Rotating before bounding: a compass model in a field on a triangle

Each site has a spin ½ with Pauli matrices X, Y, Z, and a string is a product of these. Enclose the lowest eigenvalue E₀ of
  (a) H = −4Y₁Y₂ − 4X₁X₃ − 4Z₂Z₃ − 2X₁ − 2X₂ − 2X₃ − Z₁ − Z₂ − Z₃
  (b) H = −2Y₁Y₂ − 2Z₁Z₃ − 2X₂X₃ − 2X₁ − 2X₂ − 2X₃ − Z₁ − Z₂ − Z₃

Bounds, including intermediate ones, are rounded outwards (lower ones down, upper ones up). Percentages come from the rounded numbers as printed.

(a) A sum Σ aP of mutually anticommuting strings squares to Σ a², so it is at least −√(Σ a²). Splitting the terms into such groups,
  −2X₁ − Z₁ ≥ −√(4 + 1) = −√5
  −2X₂ − Z₂ ≥ −√(4 + 1) = −√5
  −4Y₁Y₂ − 4X₁X₃ − 4Z₂Z₃ ≥ −√(16 + 16 + 16) = −4√3
  −2X₃ − Z₃ ≥ −√(4 + 1) = −√5
and E₀ ≥ −4√3 − 3√5 ≥ −13.6365.

A unitary U = exp(iθG/2) keeps the spectrum but changes this bound, so G and θ can be chosen to improve it. A string P that anticommutes with G becomes U†PU = cP + i·sPG, where c = cos θ and s = sin θ. G = Y₂Z₃ with c = 0.96, s = −0.28 sends
  −4X₁X₃ → −3.84X₁X₃ + 1.12X₁Y₂Y₃, −4Z₂Z₃ → −3.84Z₂Z₃ + 1.12X₂, −2X₂ → −1.92X₂ − 0.56Z₂Z₃, −2X₃ → −1.92X₃ + 0.56Y₂Y₃, −Z₂ → −0.96Z₂ + 0.28X₂Z₃
and gives H′ = −4Y₁Y₂ − 3.84X₁X₃ + 1.12X₁Y₂Y₃ − 4.4Z₂Z₃ − 0.8X₂ − 2X₁ − 1.92X₃ + 0.56Y₂Y₃ − Z₁ − 0.96Z₂ + 0.28X₂Z₃ − Z₃.

Grouping again,
  −2X₁ − Z₁ ≥ −2.237
  −0.8X₂ − 0.96Z₂ + 0.56Y₂Y₃ ≥ −1.37
  −4Y₁Y₂ − 3.84X₁X₃ + 0.28X₂Z₃ − 4.4Z₂Z₃ ≥ −7.085
  −1.92X₃ − Z₃ + 1.12X₁Y₂Y₃ ≥ −2.438
so E₀ ≥ −13.13.

For an upper bound, use the original H and take the state (unnormalized, with Z = 1 on ↑):
  4|↑↑↑⟩ + 2|↑↑↓⟩ + 2|↑↓↑⟩ + 2|↑↓↓⟩ + 4|↓↑↑⟩ + 2|↓↑↓⟩ + |↓↓↓⟩ on sites 1, 2 and 3, with ⟨X₁⟩ = 44/49, ⟨Z₁⟩ = 1/7, ⟨X₂⟩ = 4/7, ⟨Z₂⟩ = 31/49, ⟨X₃⟩ = 40/49, ⟨Z₃⟩ = 23/49, ⟨X₁X₃⟩ = 36/49, ⟨Y₁Y₂⟩ = 20/49, ⟨Z₂Z₃⟩ = 25/49
This gives ⟨H⟩ = −4·(20/49) − 4·(36/49) − 4·(25/49) − 2·(44/49) − 2·(4/7) − 2·(40/49) − 1/7 − 31/49 − 23/49 = −87/7 ≤ −12.4285.

Hence −13.13 ≤ E₀ ≤ −12.4285, a gap of 5.6% of the trial energy's depth below the spectrum's mean (at 0). Numerically (uncertified) E₀ ≈ −12.5070, so the lower bound has 89% of the slack.

(b) Grouping the terms,
  −2X₁ − Z₁ ≥ −√(4 + 1) = −√5
  −2X₂ − Z₂ ≥ −√(4 + 1) = −√5
  −2Y₁Y₂ − 2X₂X₃ − 2Z₁Z₃ ≥ −√(4 + 4 + 4) = −2√3
  −2X₃ − Z₃ ≥ −√(4 + 1) = −√5
and E₀ ≥ −2√3 − 3√5 ≥ −10.1724.

G = Y₁Z₃ with c = 0.6, s = 0.8 sends
  −2Z₁Z₃ → −1.2Z₁Z₃ − 1.6X₁, −2X₂X₃ → −1.2X₂X₃ − 1.6Y₁X₂Y₃, −2X₁ → −1.2X₁ + 1.6Z₁Z₃, −2X₃ → −1.2X₃ − 1.6Y₁Y₃, −Z₁ → −0.6Z₁ − 0.8X₁Z₃
and gives H′ = −2Y₁Y₂ + 0.4Z₁Z₃ − 2.8X₁ − 1.2X₂X₃ − 1.6Y₁X₂Y₃ − 2X₂ − 1.2X₃ − 1.6Y₁Y₃ − 0.6Z₁ − 0.8X₁Z₃ − Z₂ − Z₃.

Grouping again,
  −2.8X₁ − 0.6Z₁ − 2Y₁Y₂ − 1.6Y₁X₂Y₃ ≥ −3.842
  −2X₂ − Z₂ ≥ −2.237
  −1.2X₃ − Z₃ − 1.6Y₁Y₃ ≥ −2.237
  −1.2X₂X₃ − 0.8X₁Z₃ + 0.4Z₁Z₃ ≥ −1.497
so E₀ ≥ −9.813.

For an upper bound, use the original H and take the state:
  6|↑↑↑⟩ + 3|↑↑↓⟩ + 5|↑↓↑⟩ + 3|↑↓↓⟩ + 3|↓↑↑⟩ + 3|↓↑↓⟩ + |↓↓↑⟩ + |↓↓↓⟩ on sites 1, 2 and 3, with ⟨X₁⟩ = 70/99, ⟨Z₁⟩ = 59/99, ⟨X₂⟩ = 10/11, ⟨Z₂⟩ = 3/11, ⟨X₃⟩ = 86/99, ⟨Z₃⟩ = ⟨Z₁Z₃⟩ = 43/99, ⟨Y₁Y₂⟩ = 10/33, ⟨X₂X₃⟩ = 26/33
This gives ⟨H⟩ = −2·(10/33) − 2·(43/99) − 2·(26/33) − 2·(70/99) − 2·(10/11) − 2·(86/99) − 59/99 − 3/11 − 43/99 = −923/99 ≤ −9.3232.

Hence −9.813 ≤ E₀ ≤ −9.3232, a gap of 5.3% of the trial energy's depth below the spectrum's mean (at 0). Numerically E₀ ≈ −9.3452, so the lower bound has 96% of the slack.